A sum of squares for spinless fermions on a graph of six sites and ten bonds

The c are fermion operators, and n = c†c. There are N particles. Enclose the lowest eigenvalue E₀ of
  H = 4n₁n₂ + 4n₁n₃ + 4n₁n₄ + 4n₂n₅ + 4n₂n₆ + 4n₃n₄ + 4n₃n₅ + 4n₃n₆ + 4n₄n₅ + 4n₄n₆ − (3c†₁c₂ + 3c†₁c₃ + 3c†₁c₄ + 3c†₂c₅ + 3c†₂c₆ + 3c†₃c₄ + 3c†₃c₅ + 3c†₃c₆ + 3c†₄c₅ + 3c†₄c₆ + h.c.); N = 2

Bounds are rounded outwards (lower ones down, upper ones up). Unless stated otherwise, percentages come from the rounded numbers as printed.

The aim is to write the energy as a constant plus squares A†A, whose means cannot be negative. H is unchanged by complex conjugation and the site permutations (1 5 6), (1 5) and (3 4). Average the ground state over the group that these generate, and write ≃ between operators that then have equal means. Then H ≃ −18c†₁c₂ − 36c†₁c₃ − 6c†₃c₄ + 12n₁n₂ + 24n₁n₃ + 4n₃n₄. Take
  A₁ = 4c₁ − 4c₂ + c₃ − 5c₄ + 3c₅ + 3c₆ − 2n₂c₁ + 5n₃c₄ − 5n₄c₃
    A₁†A₁ = 16n₁ + 16n₂ + n₃ + 25n₄ + 9n₅ + 9n₆ − 12n₁n₂ − 10n₃n₄ − (16c†₁c₂ − 4c†₁c₃ + 20c†₁c₄ − 12c†₁c₅ − 12c†₁c₆ + 4c†₂c₃ − 20c†₂c₄ + 12c†₂c₅ + 12c†₂c₆ + 5c†₃c₄ − 3c†₃c₅ − 3c†₃c₆ + 15c†₄c₅ + 15c†₄c₆ − 9c†₅c₆ + 2n₂c†₁c₃ − 10n₂c†₁c₄ + 6n₂c†₁c₅ + 6n₂c†₁c₆ − 20n₃c†₁c₄ + 20n₃c†₂c₄ − 15n₃c†₄c₅ − 15n₃c†₄c₆ + 20n₄c†₁c₃ − 20n₄c†₂c₃ + 15n₄c†₃c₅ + 15n₄c†₃c₆ + 10n₂n₃c†₁c₄ − 10n₂n₄c†₁c₃ + h.c.) ≃ 34n₁ + 16n₂ + 26n₃ − 80c†₁c₂ − 80c†₁c₃ + 66c†₁c₅ + 32c†₂c₃ − 10c†₃c₄ − 12n₁n₂ − 10n₃n₄ + 16n₂c†₁c₃ − 24n₂c†₁c₅
  A₂ = 4c†₁ + 2c†₂ + 5c†₃ + 3c†₄ + 3c†₅ + 3c†₆ − n₂c†₁ − n₂c†₆
    A₂†A₂ = 72 − 16n₁ − 16n₂ − 25n₃ − 9n₄ − 9n₅ − 9n₆ + 7n₁n₂ + 5n₂n₆ − (6c†₁c₂ + 20c†₁c₃ + 12c†₁c₄ + 12c†₁c₅ + 12c†₁c₆ + 10c†₂c₃ + 6c†₂c₄ + 6c†₂c₅ + 4c†₂c₆ + 15c†₃c₄ + 15c†₃c₅ + 15c†₃c₆ + 9c†₄c₅ + 9c†₄c₆ + 9c†₅c₆ − 5n₂c†₁c₃ − 3n₂c†₁c₄ − 3n₂c†₁c₅ − 6n₂c†₁c₆ − 5n₂c†₃c₆ − 3n₂c†₄c₆ − 3n₂c†₅c₆ + h.c.) ≃ 72 − 34n₁ − 16n₂ − 34n₃ − 32c†₁c₂ − 160c†₁c₃ − 66c†₁c₅ − 32c†₂c₃ − 30c†₃c₄ + 12n₁n₂ + 32n₂c†₁c₃ + 24n₂c†₁c₅
  A₃ = c†₆c₄ − 3n₂n₆
    A₃†A₃ = n₄ + 9n₂n₆ − n₄n₆ − (3n₂c†₄c₆ + h.c.) ≃ n₃ + 9n₁n₂ − n₁n₃ − 6n₂c†₁c₃
Let W = 3A₁†A₁ + 3A₂†A₂ + 24A₃†A₃, and compare it with the energy term by term:
operator | coefficient in W | in 20H
c†₁c₂ | 3·(−80) + 3·(−32) = −336 | −360
c†₁c₃ | 3·(−80) + 3·(−160) = −720 | −720
c†₃c₄ | 3·(−10) + 3·(−30) = −120 | −120
n₁n₂ | 3·(−12) + 3·12 + 24·9 = 216 | 240
n₁n₃ | 24·(−1) = −24 | 480
n₃n₄ | 3·(−10) = −30 | 80
n₁ | 3·34 + 3·(−34) = 0 | 0
c†₁c₅ | 3·66 + 3·(−66) = 0 | 0
n₂ | 3·16 + 3·(−16) = 0 | 0
c†₂c₃ | 3·32 + 3·(−32) = 0 | 0
n₂c†₁c₅ | 3·(−24) + 3·24 = 0 | 0
n₂c†₁c₃ | 3·16 + 3·32 + 24·(−6) = 0 | 0
n₃ | 3·26 + 3·(−34) + 24 = 0 | 0
1 | 3·72 = 216 | 0
So 20H ≃ W − 216 − 24c†₁c₂ + 24n₁n₂ + 504n₁n₃ + 110n₃n₄. As ⟨W⟩ ≥ 0 and products of n's have means in [0, 1] and the other terms in [−½, ½], E₀ ≥ (−216 − 12)/20 = −57/5 = −11.4.

For an upper bound, take the state (unnormalized; a ket lists its sites' occupations, and its own creation operators stand in the order of those sites):
  3|110000⟩ − 2|101000⟩ − 2|100100⟩ − 7|011000⟩ − 7|010100⟩ − 3|010010⟩ − 3|010001⟩ + 2|001010⟩ + 2|001001⟩ + 2|000110⟩ + 2|000101⟩ on sites 1, 2, 3, 4, 5 and 6, with ⟨c†₁c₂⟩ = ⟨c†₂c₅⟩ = ⟨c†₂c₆⟩ = 28/149, ⟨c†₁c₃⟩ = ⟨c†₁c₄⟩ = ⟨c†₃c₅⟩ = ⟨c†₃c₆⟩ = ⟨c†₄c₅⟩ = ⟨c†₄c₆⟩ = 21/149, ⟨c†₃c₄⟩ = 61/149, ⟨n₁n₂⟩ = ⟨n₂n₅⟩ = ⟨n₂n₆⟩ = 9/149, ⟨n₁n₃⟩ = ⟨n₁n₄⟩ = ⟨n₃n₅⟩ = ⟨n₃n₆⟩ = ⟨n₄n₅⟩ = ⟨n₄n₆⟩ = 4/149, ⟨n₃n₄⟩ = 0
This gives −18·(28/149) − 36·(21/149) − 6·(61/149) = −1626/149 from the hopping and 12·(9/149) + 24·(4/149) = 204/149 from the interaction. So ⟨H⟩ = −1422/149 ≤ −9.5436.

Hence −11.4 ≤ E₀ ≤ −9.5436, a gap of 17% of the energy that the trial state gains by hopping (10.913). Numerically (uncertified) E₀ ≈ −9.5464, so the lower bound has over 99% of the slack. Of the unrounded lower bound's slack in the ground state, in shares rounded to add up, the squares in turn hold 11%, 23%, 6%, and the leftover terms 60%.